A Delsarte–Yudin test of 8 mutually unbiased bases in dimension 7 as a ground state of exp(−4r²) on ℂP⁶

N = 56 pure states of a system with 7 levels act as classical particles. Unit vectors x and y have the distance r = √(1 − |⟨x,y⟩|²). The energy E sums exp(−4r²) over all 1540 pairs, and E₀ is its minimum. The candidate is all 8 mutually unbiased bases that are known to exist here.

Bounds are rounded outwards (lower ones down, upper ones up).

A vector is orthogonal to the 6 others of its basis, and has squared overlap 1/7 with the 49 in other bases.

With t = |⟨x,y⟩|², a pair has f(t) = exp(4t − 4). The zonal polynomials of ℂP⁶ are P₁ = (7t − 1)/6, P₂ = (36t² − 16t + 1)/21, P₃ = (165t³ − 135t² + 27t − 1)/56, … Decimals are calculated from unrounded values, and then rounded.
t | partners n | f | P₁ | P₂ | P₃
0 | 6 | 0.01831564 | −1/6 | 1/21 | −1/56
1/7 | 49 | 0.03243324 | 0 | −9/343 | 25/2401
So E/N = ½ Σ n f = 0.8495613. The candidate's structure factors S_k = 1 + Σ n P_k are S₁ = 0, S₂ = 0, S₃ = 275/196, so it's a 2-design. Any configuration's S_k are sums of squares, and for h = Σ c_k P_k,
2E/N = 56c₀ − h(1) + Σ n (f − h) + Σ_(k≥1) c_k S_k.
A bound needs h ≤ f and c₁, c₂, … ≥ 0.

Equality needs h to touch f at each of the candidate's values of t, tangentially except at 0. That takes degree 2, which the design's strength covers. The divided differences of f at 0, 1/7, 1/7 are
order 0: 0.01831564, 0.03243324, 0.03243324
order 1: 0.09882321, 0.129733
order 2: 0.2163682
Newton's products expand as
t = 1/7 + (6/7) P₁
t(t − 1/7) = 3/196 + (38/147) P₁ + (7/12) P₂
So h = 0.035745 + 0.1406375 P₁ + 0.1262148 P₂. The slack f − h = t(t − 1/7)² f⁽³⁾(ξ)/6 is nonnegative, like every derivative of f.

Hence E₀/N ≥ (56c₀ − h(1))/2 ≈ (56 × 0.035745 − 0.302597)/2. Both slack sums vanish exactly on the candidate, so it is a ground state, and 0.849561 ≤ E₀/N ≤ 0.849562. Newton's products have no negative coefficient on P₁, P₂, …, so the proof works for every f with nonnegative derivatives: the candidate is universally optimal in Cohn and Kumar's sense.

Lower degrees give 0.838 (degree 1, contacts at 0.127).